One electron in H₆⁵⁺, with neighbouring nuclei 1.65 bohr apart

Nuclei of charges 1, 1, 1, 1, 1 and 1 are fixed in order round a regular hexagon of side 1.65 bohr. In atomic units and in the continuum, an electron has h = −∇²/2 − Σ Zₖ/rₖ. Bound its lowest level E.

Final and intermediate bounds are rounded outwards (lower ones down, upper ones up), with their coefficients and those of P rounded in the safe direction and distances between nuclei down. Gaps come from the printed bounds.

1. The united atom. With kinetic shares 1/6, 1/6, 1/6, 1/6, 1/6, 1/6, h is an average of atoms of charge 6, so E ≥ −6²/2 = −18.

2. One function on each nucleus. With K = (κ² − ∇²)/2, each 1/rₖ is K/κ on e^(−κrₖ) and at most K/(2κ) on its K-orthogonal complement (Coulomb Sturmians). In K's inner product their normalized overlap is S = (1 + κd)e^(−κd) at distance d. So h's nth level is at least −κ²/2 if Σ Zₖ + λₙ ≤ 2κ, where λₙ is the nth largest eigenvalue of SₖₗZₗ.
At κ = 3.53, S is at most 0.0202 (d = 1.65), 0.0005 (d = 1.65√3) and 0.0002 (d = 3.3), and λ₁ is at most the largest row sum:
nuclei 1, 2, 3, 4, 5 and 6: 1 + 2·0.0202 + 2·0.0005 + 0.0002 ≤ 1.042
As 6 + 1.042 ≤ 2·3.53, E ≥ −3.53²/2 ≥ −6.231.

3. Sharing between pairs of nuclei. Take a charge 1 from each end of 1–4, 2–5, 3–6, and share the kinetic energy in proportion to charge. That makes h an average of diatomics h′ with charges 3 and 3. Let R be a diatomic's length, and r₁ and r₂ the distances to its ends. Put ξ = (r₁ + r₂)/R, η = (r₂ − r₁)/R, x = η² and ψ = (ξ + c)^σ·e^(−pξ)P(x), with σ = 6R/(2p) − 1. Then h′ψ/ψ + 2p²/R² = (GP/P − f)/(2r₁r₂), where y = 1/(ξ + c),
f = σ[2pc + σ + 1 − 2(p(c² − 1) + cσ)y + (σ − 1)(c² − 1)y²] and GP = (1 − x)(p²P − 2P′ − 4xP″) + 4xP′.
By Barta's inequality, P > 0 and GP ≥ P·max f prove that h′ is at least −2p²/R². P comes from the power series, and a polynomial is nonnegative on [0, 1] if its coefficients' running sums are.
R = 3.3, p = 5.45: σ = 19.8/10.9 − 1 ≈ 0.81651, and c = 0.928 gives f ≤ 9.743 − 0.001y + 0.021y² ≤ 9.749 for 0 < y ≤ 1/1.928. P = 1 + 9.976x + 19.1x² + 15.56x³ + 7.083x⁴ + 2.101x⁵ has GP − 9.749P = 0.0015 + 0.009616x − 0.00029x² + 0.03071x³ + 0.0457405x⁴ + 62.649496x⁵ − 62.4049525x⁶, with running sums 0.0015, 0.011116, 0.010826, 0.041536, 0.0872765, 62.7367725, 0.33182. So h′ ≥ −2·5.45²/3.3² ≥ −5.456.
Hence E ≥ −5.456.

4. A trial state. Put (3 + 3s + s²)e^(−s) at the centre of charge, with s = 1.8r. Its kinetic energy is (3/22)·1.8², and its potential is 1.8·v(s), with v = 1/s − (1/s + 148/99 + 98s/99 + 4s²/11 + 2s³/27 + 2s⁴/297)e^(−2s).
Charge 6 at distance 1.65: s = 2.97 and v ≥ 0.30921.
So E ≤ (3/22)·1.8² − 1.8·(6·0.30921) ≤ −2.897.

Result: −5.456 ≤ E ≤ −2.897. Relative to the trial state's total binding, 2.897, the gaps are 521% (united atom), 115% (Sturmians) and 88.3% (pairs of nuclei). A Gaussian basis gives −3.096 (uncertified), 2.36 above the lower bound and 0.199 below the upper. The nuclei repel by 6/1.65 + 6/(1.65√3) + 3/3.3 ≥ 6.644, so the total is at least 1.188, above the −1/2 of separated nuclei.

Second case. Nuclei of charges 1, 1, 1, 1, 1 and 1 are fixed in order round a regular hexagon of side 2 bohr.

1. The united atom. As in the last case.

2. One function on each nucleus.
At κ = 3.51, S is at most 0.0072 (d = 2), 0.0001 (d = 2√3) and 0.0001 (d = 4), and λ₁ is at most the largest row sum:
nuclei 1, 2, 3, 4, 5 and 6: 1 + 2·0.0072 + 2·0.0001 + 0.0001 ≤ 1.015
As 6 + 1.015 ≤ 2·3.51, E ≥ −3.51²/2 ≥ −6.161.

3. Sharing between pairs of nuclei. Take a charge 1 from each end of 1–4, 2–5, 3–6, and share the kinetic energy in proportion to charge. That makes h an average of diatomics h′ with charges 3 and 3.
R = 4, p = 6.5: σ = 24/13 − 1 ≈ 0.84615, and c = 0.937 gives f ≤ 11.870 + 0.001y + 0.016y² ≤ 11.875 for 0 < y ≤ 1/1.937. P = 1 + 15.18x + 42.49x² + 49.97x³ + 32.52x⁴ + 13.53x⁵ + 3.984x⁶ has GP − 11.875P = 0.015 + 0.0425x − 0.02125x² + 0.25625x³ + 0.3025x⁴ − 0.58425x⁵ + 170.8755x⁶ − 168.324x⁷, with running sums 0.015, 0.0575, 0.03625, 0.2925, 0.595, 0.01075, 170.88625, 2.56225. So h′ ≥ −2·6.5²/4² ≥ −5.282.
Hence E ≥ −5.282.

4. A trial state. Put (3 + 3s + s²)e^(−s) at the centre of charge, with s = 1.6r. Its kinetic energy is (3/22)·1.6², and its potential is 1.6·v(s), with v = 1/s − (1/s + 148/99 + 98s/99 + 4s²/11 + 2s³/27 + 2s⁴/297)e^(−2s).
Charge 6 at distance 2: s = 3.2 and v ≥ 0.29284.
So E ≤ (3/22)·1.6² − 1.6·(6·0.29284) ≤ −2.462.

Result: −5.282 ≤ E ≤ −2.462. Relative to the trial state's total binding, 2.462, the gaps are 631% (united atom), 150% (Sturmians) and 115% (pairs of nuclei). A Gaussian basis gives −2.653 (uncertified). The nuclei repel by 6/2 + 6/(2√3) + 3/4 ≥ 5.482, so the total is at least 0.2, above the −1/2 of separated nuclei.

Third case. Nuclei of charges 1, 1, 1, 1, 1 and 1 are fixed in order round a regular hexagon of side 3 bohr.

1. The united atom. As in the last case.

2. One function on each nucleus.
At κ = 3.51, S is at most 0.0004 (d = 3), 0.0001 (d = 3√3) and 0.0001 (d = 6), and λ₁ is at most the largest row sum:
nuclei 1, 2, 3, 4, 5 and 6: 1 + 2·0.0004 + 2·0.0001 + 0.0001 ≤ 1.002
As 6 + 1.002 ≤ 2·3.51, E ≥ −3.51²/2 ≥ −6.161.

3. A ball around each nucleus. For any vector field F, −∇² ≥ div F − F². Take F outward, of size Z(1 − x²) with x = r/a, in disjoint balls of radius a, and zero outside. In a ball that leaves the potential −W, with W ≤ Z²(1 − x²)²/2 + 2Zx/a + Σ Zₖ/(dₖ − ax), summed over the other nuclei at distances dₖ. That sum is convex, so it lies below its chord. The resulting quartic is convex for x ≥ 0.6, and below that x² − x⁴/2 ≥ 0.82x². Outside the balls the attraction is harmonic, so it peaks on a surface, where it's below W. Hence E ≥ −max W.
Nuclei 1, 2, 3, 4, 5 and 6, a = 1.5: the chord runs from 2/3 + 2/5.196 + 1/6 ≤ 1.219 to 2/1.5 + 2/3.696 + 1/4.5 ≤ 2.097, so
W ≤ 1.719 + 2.212x − x² + x⁴/2 ≤ max(1.719 + 0.6·2.212 − 0.36·0.82, 3.431) = 3.431.
So E ≥ −3.431.

4. A trial state. Put (3 + 3s + s²)e^(−s) at the centre of charge, with s = 1.2r. Its kinetic energy is (3/22)·1.2², and its potential is 1.2·v(s), with v = 1/s − (1/s + 148/99 + 98s/99 + 4s²/11 + 2s³/27 + 2s⁴/297)e^(−2s).
Charge 6 at distance 3: s = 3.6 and v ≥ 0.26685.
So E ≤ (3/22)·1.2² − 1.2·(6·0.26685) ≤ −1.724.

Result: −3.431 ≤ E ≤ −1.724. Relative to the trial state's total binding, 1.724, the gaps are 944% (united atom), 257% (Sturmians) and 99.0% (balls). A Gaussian basis gives −1.907 (uncertified). The nuclei repel by 6/3 + 6/(3√3) + 3/6 ≥ 3.654, so the total is at least 0.223, above the −1/2 of separated nuclei.